52 spin-polarized electrons in a three-dimensional parabolic dot

N = 52 spin-polarized electrons have H = Σ½(pᵢ² + rᵢ²) + ΣV(rᵢⱼ) on ℝ³, in oscillator units, with V = 4/r for each of 1326 pair distances r. This is Hooke's atom with ω = 1/16 in atomic units. E is the ground-state energy.

Bounds are rounded outwards (lower ones down, upper ones up), and the constants in the Onsager bound in the safe direction. Gaps come from the printed numbers.

Filling shells gives 1 × 1.5 + 3 × 2.5 + 6 × 3.5 + 10 × 4.5 + 15 × 5.5 + 17 × 6.5 = 268 for V = 0, of which 266.5 is internal. Keeping fractions x of the internal kinetic energy and y of the trap leaves 266.5√(xy).

Tangent: convexity in r² gives 1/r ≥ 3/(2 × 6.1) − r²/(2 × 6.1³). Over 1326 pairs that uses 52 × 4/6.1³ = 0.91638 of the trap, so E ≥ 1.5 + 266.5√0.08362 + 7956/6.1, at least 1382.82.

Pairs: give them 0.4 of the kinetic energy and 0.95 of the trap, as 0.8p²/52 + 0.95r²/104 + 4/r each. Its levels are certified to be at least 1.0169 in odd states. So E ≥ 1.5 + 266.5√(0.6 × 0.05) + 1326 × 1.0169 ≥ 1396.06. Giving them everything, as Hall and Post do, yields 1391.67.

Onsager: centre a countercharge 52 on the centre of mass, ρ = 0, filling a ball of radius 6.05. Its potential is at least 78(1 − ρ²/109.8075)/6.05, and its self-energy is 1622.4/6.05. Spreading each electron in a ball of radius 6.05/∛52 costs at most 0.9∛52/6.05. As field energy is positive, ΣV + 0.939285 × ½Σρᵢ² ≥ 4 × (402.2479 − 28.8730) up to rounding, so E ≥ 1.5 + 266.5√0.060715 + 1493.4996, at least 1560.66.

From above, average the C(21, 17) determinants of least quanta at internal frequency Ω. By relative quanta q, with 1/r in units of √(Ω/2π):
q | pairs | ⟨1/r⟩ | product
1 | 41241/128 | 4/3 | 429.594
3 | 14335/32 | 1 | 447.969
5 | 22267/64 | 5/6 | 289.935
7 | 5391/32 | 35/48 | 122.842
9 | 5049/128 | 21/32 | 25.886
The sum is 1316.226, so the energy is 1.5 + 133.25(Ω + 1/Ω) + 2100.393√Ω, and Ω = 0.24 gives E ≤ 1617.67.

Relative to the shift 1617.67 − 268, the gaps are 17% for the tangent, 16% for pairs and 4.2% for Onsager, so 1560.66 ≤ E ≤ 1617.67.

For other N:
N | free | tangent point | tangent bound | radius | Onsager | Ω | upper
26 | 108 | 4.9 | 435.73 | 4.9 | 477.83 | 0.31 | 503.10
51 | 261.5 | 6.05 | 1338.93 | 6 | 1509.90 | 0.24 | 1565.99
53 | 274.5 | 6.15 | 1427.14 | 6.1 | 1611.91 | 0.24 | 1670.05
104 | 674 | 7.6 | 4383.77 | 7.55 | 5048.47 | 0.19 | 5181.14